Lower bounds from smaller clusters, for charges (+3, +2, −2, −2) of masses (10, 10, 1, 1)

Four point charges move in continuous three-dimensional space, with H = Σ pᵢ²/2mᵢ + Σᵢ<ⱼ qᵢqⱼ/rᵢⱼ and ħ = 1. Particles 1 to 4 have charges +3, +2, −2, −2 and masses 10, 10, 1, 1. E is the bottom of the spectrum, at zero total momentum, with identical particles symmetric in space. Labels such as 13 name groups of particles. Bound E by splitting H.

Bounds are rounded outwards (lower ones down, upper ones up). Gaps, and percentages of them, come from the printed numbers.

If H is split into pieces, E is at least the sum of their ground energies. An attraction −g/r with kinetic energy νk²/2, where the momentum k is conjugate to the separation, has the ground energy −g²/(2ν). An isolated pair has ν = 1/mᵢ + 1/mⱼ:
attracting pairs | g | ν | energy alone
13, 14 | 6 | 1.1 | −16.36
23, 24 | 4 | 1.1 | −80/11

Drop the repulsions (12, 34) and divide each particle's kinetic energy equally among its attractions. Rounded down, the pairs get ν₁₃ = ν₁₄ = ν₂₃ = ν₂₄ = 0.55, so E ≥ −½[2 × 36/0.55 + 2 × 16/0.55] ≥ −94.546. Better, particle 1 gives 0.5 to 13 and 0.5 to 14; 2 gives 0.5 to 23 and 0.5 to 24; 3 gives 0.61 to 13 and 0.39 to 23; 4 gives 0.61 to 14 and 0.39 to 24. Then ν₁₃ = ν₁₄ = 0.66; ν₂₃ = ν₂₄ = 0.44, and E ≥ −½[2 × 36/0.66 + 2 × 16/0.44] ≥ −90.910.

At zero total momentum p₁ can be eliminated, and any combination Σcₙpₙ with cⱼ − cᵢ = 1 (and c₁ = 0) is conjugate to the separation of i and j. A semidefinite program picks
k₁₃ = 0.228p₂ + p₃ + 0.111p₄, ν₁₃ = 0.813
k₁₄ = 0.228p₂ + 0.111p₃ + p₄, ν₁₄ = 0.813
k₂₃ = −0.316p₂ + 0.684p₃ − 0.103p₄, ν₂₃ = 0.576
k₂₄ = −0.316p₂ − 0.103p₃ + 0.684p₄, ν₂₄ = 0.576
To three decimals, Σνk² is 0.2p₂² + 1.099p₃² + 1.099p₄² + 0.2p₂·p₃ + 0.2p₂·p₄ + 0.199p₃·p₄, and twice the kinetic energy is 0.2p₂² + 1.1p₃² + 1.1p₄² + 0.2p₂·p₃ + 0.2p₂·p₄ + 0.2p₃·p₄. Unrounded, the latter minus the former is positive semidefinite. So E ≥ −½[2 × 36/0.813 + 2 × 16/0.576] ≥ −72.059.

A triple can also keep part of a repulsion. Each takes a positive part of the kinetic form, which fixes its three ν (rounded here, with their shares of the isolated values; the rest of each is spent in triples that lack that pair). Its energy is at least inf (hφ)/φ for its Hamiltonian h and any φ > 0 (Barta). Here log φ is a polynomial of 255 terms in compactified distances, and Bernstein expansions verify the infimum. With optimized shares:
134: potential −3.06/r₁₃ − 3.06/r₁₄ + 3.32/r₃₄, with ν₁₃ = 0.4538 (41%), ν₁₄ = 0.4538 (41%), ν₃₄ = 0.4200 (21%). Its pair 13 alone would have −10.32, and the triple is above −10.4409.
234: potential −0.56/r₂₃ − 0.56/r₂₄ + 0.68/r₃₄, with ν₂₃ = 0.1070 (9.7%), ν₂₄ = 0.1070 (9.7%), ν₃₄ = 0.0006 (0.030%). Its pair 23 alone would have −1.465, and the triple is above −1.4758.
123 (and likewise 124): potential −2.94/r₁₃ − 3.44/r₂₃ + 3/r₁₂, with ν₁₃ = 0.6263 (57%), ν₂₃ = 0.8021 (73%), ν₁₂ = 0.0249 (12%). Its pair 23 alone would have −7.377, and the triple is above −8.7414.
So E ≥ −10.4409 − 1.4758 − 2 × 8.7414 ≥ −29.400.

From above, 200 correlated Gaussians give E ≤ −25.727, in ball arithmetic. Relative to that energy:
pieces | E ≥ | gap | seconds
pairs, equal shares | −94.546 | 267% | –
pairs, tuned shares | −90.910 | 253% | –
pairs, mixed momenta | −72.059 | 180% | 0.03
triples | −29.400 | 14% | 72
Thus −29.400 ≤ E ≤ −25.727, from the row for triples. Triples close 92% of the gap that pairs leave.

The rest is uncertified. The triples' own trial energies add up to −29.197, so up to about 5.5% of their gap comes from bounding them, and the rest from the splitting. With the repulsions dropped, the best triples would give about −69.0. In the Gaussian state the repulsion is 13.1 (12) and 9.72 (34), or 49% of the pairs' gap of 46.332. Each triple's mean in that state exceeds its bound. The last column is the loss, relative to |E|, of the best splitting without that triple and its copies.
triple | mean | excess, over all copies | loss without it
134 | −8.8567 | 1.5842 | 26%
234 | −0.6356 | 0.8402 | 2.0%
123 (×2) | −8.1177 | 1.2474 | 98%

The relaxations' optimal ⟨1/r⟩, beside the Gaussian state's:
pairs | coupling | pairs' optimum | triples' optimum | Gaussians
12 | +6 | dropped | 2.2 | 2.19
13, 14 | −6 | 7.38 | 4.1 | 4.29
23, 24 | −4 | 6.94 | 3.5 | 2.85
34 | +4 | dropped | 1.4 | 2.43